Bazley's bounds for two particles on a sphere, with inverse-quartic repulsion

Two spin-½ fermions on the surface of a sphere in ℝ³ have H = −½(∇₁² + ∇₂²) + V, with V = 3/r⁴ along the chord r, for unit radius. E is the second level of symmetry ¹S, whose states are functions of r alone.

Bounds are rounded outwards (lower ones down, upper ones up). Gaps come from the printed numbers.

Write the state as f(r) times the free state with orbital momenta 0 and 0. On f, H = K + V, and means ⟨…⟩ have the weight r on [0, 2]. Here Krᵏ = ¼k(k + 2) rᵏ − k² rᵏ⁻², so Kr² = −4 + 2r². ⟨Krᵏ⟩ = 0 gives ⟨r²⟩ = 2, ⟨r⁴⟩ = 16/3, ⟨r⁶⟩ = 16 and ⟨r⁸⟩ = 256/5.

K has eigenfunctions f₀ = 1 and f₁ = 1 − (1/2)r², at 0 and 2, and ⟨f₁²⟩ = ⟨1 − r² + (1/4)r⁴⟩ = 1 − 2 + 4/3 = 1/3. If P projects on the first n, Schwarz's inequality gives Bazley's V ≥ P(PV⁻¹P)⁻¹P. K plus this smaller operator is an n × n matrix with all other levels untouched, so its levels are lower bounds. V⁻¹ = r⁴/3 needs
⟨f₀|r⁴|f₀⟩ = ⟨r⁴⟩ = 16/3
⟨f₀|r⁴|f₁⟩ = ⟨r⁴ − (1/2)r⁶⟩ = 16/3 − 8 = −8/3
⟨f₁|r⁴|f₁⟩ = ⟨r⁴ − r⁶ + (1/4)r⁸⟩ = 16/3 − 16 + 64/5 = 32/15.
Normalized, V⁻¹ ≈ [[1.778, −1.540], [−1.540, 2.133]], which is inverted before rounding.
For n = 2, inverting and adding K gives [[1.5000, 1.0825], [1.0825, 3.2500]], with second eigenvalue 2.375 + √(0.875² + 1.0825²) ≈ 3.767 < 6, so E ≥ 3.766.

Against the weight's r, ⟨r⁻⁴⟩ diverges, so first-order theory gives no upper bound. Here are the bounds on E, with gaps relative to V's shift of this level, about 3.20.
n | lower | below the final upper bound
2 | 3.766 | 45%
3 | 5.137 | 2.1%
4 | 5.153 | 1.6%
8 | 5.1960 | 0.24%
16 | 5.203572 | 0.0017%
32 | 5.203625032 | 2.8×10⁻⁶%
Inner projections and Rayleigh–Ritz on 24 powers of r, odd ones included and the trial ones starting at r² (0.24 s), give 5.2036251151 ≤ E ≤ 5.2036251229.